Three bosons in a triple well, in one dimension

Three bosons (ħ = m = 1) move in the continuum on the whole line, in the potential v(x) = −4 exp(−(x + 2.5)²) − 4.5 exp(−x²) − 4.5 exp(−(x − 2.5)²). They have the Gaussian repulsion w(r) = 0.5 exp(−4r²). E is the lowest level, and E′ the second level.

Bounds, including those on v, orbital energies and Onsager's cost, are rounded outwards (lower ones down, upper ones up). Gaps come from the printed numbers.

Cutting the line at ±6 with Neumann conditions can only lower E, and v ≥ −0.001 outside. With one, two or three particles out there, their repulsion dropped and the rest bounded as below, the energy is at least −6.648 − 0.001 = −6.649, −3.365 − 2 × 0.001 = −3.367 or −3 × 0.001 = −0.003. So a lower bound for |x| < 6 holds on the whole line, up to −6.649.

Inside the cuts, orbitals 1 to 4 have energies of at least −3.365, −3.191, −2.823, −1.554. Dropping w gives E ≥ −3 × 3.365 = −10.095.

Onsager: w is positive definite, so the three particles with countercharges 0.1, 0.9 and 0.7 at −2.5, 0 and 2.5 have energy ≥ 0, self-terms included. In place of their repulsion, v gains 0.1w(|x + 2.5|) + 0.9w(|x|) + 0.7w(|x − 2.5|), at a cost of ½(3 + 0.1² + 0.9² + 0.7²)w(0) + 0.72w(2.5) + 0.07w(5) ≤ 1.078. The new levels inside the cuts give E ≥ −3 × 3.147 − 1.078 = −10.519, worse than dropping w.

A preliminary trial state gives E ≤ −9.82. Bazley's inequality w ≥ P[P(w + c)⁻¹P]⁻¹P − c holds for any projection P and shift c > 0. If P keeps the orbital products with energy under the cutoff −9.82 + 3c, all others stay at or above −9.82, and a finite matrix gives the bound. Projected singly, the pairs in the orbitals (1,1,1), even or odd under exchange, would trade means for harmonic means:
pair | number | ⟨w⟩ | 1/⟨1/(w + 0.05)⟩ − 0.05
(1,1) even | 3 | 0.117 | 0.026
First order is about −10.095 + 3 × 0.117 ≈ −9.744. The cutoff −9.67 keeps three states and gives −9.981. The best trial state's main configurations in the first eight orbitals have these uncertified weights.
orbitals | energy | in that matrix's lowest state | in the best trial state
(1,1,1) | −3 × 3.365 = −10.095 | 0.9631 | 0.8662
(1,2,2) | −3.365 − 2 × 3.191 = −9.747 | 0.0213 | 0.0672
(1,1,2) | −2 × 3.365 − 3.191 = −9.921 | 0.0156 | 0.0507
(1,1,3) | −2 × 3.365 − 2.823 = −9.553 | left out | 0.0132
(2,2,3) | −2 × 3.191 − 2.823 = −9.205 | left out | 0.0009
(1,4,4) | −3.365 − 2 × 1.554 = −6.473 | left out | 0.0003
all others | – | under 0.0005 | 0.0015

Rayleigh–Ritz with walls at ±6 gives upper bounds, and gaps are relative to w's effect, 0.265.
c | cutoff | Neumann states | lower | upper | gap
0.05 | −9.67 | 3 | −9.99 | −9.81 | 68%
0.3 | −8.92 | 8 | −9.889 | −9.823 | 25%
1 | −6.82 | 24 | −9.850 | −9.824 | 9.8%
2 | −3.82 | 92 | −9.8359 | −9.8284 | 2.8%
3 | −0.82 | 235 | −9.8323 | −9.8292 | 1.2%
7 | 11.18 | 1208 | −9.83009 | −9.82983 | 0.098%
At the fixed cutoff −0.82, c = 0.15 gives −9.8625, c = 1.5 gives −9.8350, c = 3 gives −9.8323 and c = 3.3 gives only the omitted states' −0.82 − 3 × 3.3 = −10.72. Altogether −9.83009 ≤ E ≤ −9.82983.

The same method encloses the other states.
state | bound without w (inside the cuts) | main orbitals and weight | lower | upper | minus E
second level | −9.921 | (1,1,2), 58% | −9.55191 | −9.55164 | [0.27792, 0.27845]
third level | −9.747 | (1,1,3), 66% | −9.39965 | −9.39942 | [0.43018, 0.43067]

Other repulsions give:
w | E | E′ − E
0.05 exp(−4r²) | [−10.05923, −10.05920] | [0.18904, 0.18911]
0.125 exp(−4r²) | [−10.01371, −10.01362] | [0.21309, 0.21332]
0.25 exp(−4r²) | [−9.94649, −9.94623] | [0.24859, 0.24923]
0.75 exp(−4r²) | [−9.7296, −9.7280] | [0.25599, 0.25856]